Four strictly correlated electrons in a row of two model atoms

On a continuous line, the density ρ is a sum of normalized peaks, with weights 2.5 for exp(−|x|) and 1.5 for exp(−1.5|x − 3|). Pairs at distance d repel with w = 1/d. V is the least mean repulsion of any plan, a joint distribution of the four positions with density ρ.

Bounds on the repulsion are rounded outwards (lower ones down, upper ones up), but the terms of a sum to the nearest. Gaps come from the printed numbers.

Let N(x) be the mean number to the left of x. For falling, convex w, Seidl's plan is optimal (Colombo, De Pascale and Di Marino): draw t uniformly from (0, 1), and put the electrons where N(x) = t, t + 1, t + 2 and t + 3. It keeps the count in every interval as steady as whole numbers allow. Here the electrons' territories meet at x = −0.23, 0.86 and 2.82.

To bound its energy, cut t into K equal slices. Since w is convex, a pair's mean repulsion in a slice is at least w at its mean distance (Jensen), and at most the chord of w there, drawn across all distances that the positions' ranges allow (w at the least, if they are unbounded). For K = 5, with the chords from unrounded positions:
t | ranges of the positions | mean positions | repulsion ≥ | ≤
0 to 0.2 | −∞ to −1.84, −0.23 to −0.05, 0.86 to 1.26, 2.82 to 3.01 | −2.83, −0.14, 1.05, 2.92 | 0.372 + 0.258 + 0.174 + 0.840 + 0.327 + 0.535 ≥ 2.50 | 2.99
0.2 to 0.4 | −1.84 to −1.14, −0.05 to 0.12, 1.26 to 1.76, 3.01 to 3.21 | −1.45, 0.03, 1.50, 3.10 | 0.676 + 0.339 + 0.220 + 0.680 + 0.326 + 0.625 ≥ 2.86 | 3.01
0.4 to 0.6 | −1.14 to −0.74, 0.12 to 0.31, 1.76 to 2.23, 3.21 to 3.49 | −0.927, 0.213, 2.000, 3.337 | 0.877 + 0.342 + 0.235 + 0.560 + 0.320 + 0.748 ≥ 3.08 | 3.24
0.6 to 0.8 | −0.74 to −0.45, 0.31 to 0.55, 2.23 to 2.57, 3.49 to 3.97 | −0.59, 0.43, 2.41, 3.70 | 0.980 + 0.333 + 0.233 + 0.505 + 0.306 + 0.775 ≥ 3.13 | 3.31
0.8 to 1 | −0.45 to −0.23, 0.55 to 0.86, 2.57 to 2.82, 3.97 to ∞ | −0.336, 0.699, 2.704, 4.671 | 0.966 + 0.329 + 0.200 + 0.499 + 0.252 + 0.508 ≥ 2.75 | 3.31

Averaging over the slices, with the last upper bound standing for V in gap/V:
K | V ≥ | V ≤ | gap/V | time
1 | 2.72 | no bound | – | <0.01 s
2 | 2.80 | 4.77 | 68% | 0.01 s
5 | 2.864 | 3.172 | 11% | 0.02 s
20 | 2.8892 | 2.9165 | 0.94% | 0.07 s
100 | 2.89178 | 2.89411 | 0.081% | 0.3 s
500 | 2.892016 | 2.892274 | 0.0089% | 2 s

The dual certificate is the Kantorovich potential u, whose slope at x is the leftward force from the other electrons when one is at x. With u(−∞) = 0, uncertified and from unrounded positions:
x | ρ | N(x) | the others | u′ | u
−4 | 0.023 | 0.023 | −0.2, 0.9, 2.8 | 0.13 | 0.62
−3 | 0.062 | 0.062 | −0.2, 1.0, 2.9 | 0.22 | 0.79
−2 | 0.17 | 0.170 | −0.1, 1.2, 3.0 | 0.41 | 1.08
−1 | 0.46 | 0.462 | 0.2, 1.9, 3.3 | 0.90 | 1.70
0 | 1.3 | 1.258 | −1.6, 1.4, 3.1 | 0.22 | 2.66
1 | 0.52 | 2.077 | −2.8, −0.2, 2.9 | −0.54 | 2.17
2 | 0.42 | 2.498 | −0.9, 0.2, 3.3 | 0.14 | 1.98
3 | 1.2 | 3.188 | −1.9, −0.1, 1.2 | −0.47 | 2.02
4 | 0.27 | 3.810 | −0.4, 0.6, 2.6 | −0.64 | 1.33
5 | 0.064 | 3.954 | −0.3, 0.8, 2.8 | −0.29 | 0.89
6 | 0.016 | 3.989 | −0.2, 0.8, 2.8 | −0.16 | 0.67

Moving the peaks, with their shapes fixed (K = 200):
centres | V ≥ | V ≤
0, 1.5 | 4.0909 | 4.0920
0, 2.25 | 3.37263 | 3.37359
0, 4.5 | 2.36703 | 2.36782
0, 6 | 2.11666 | 2.11741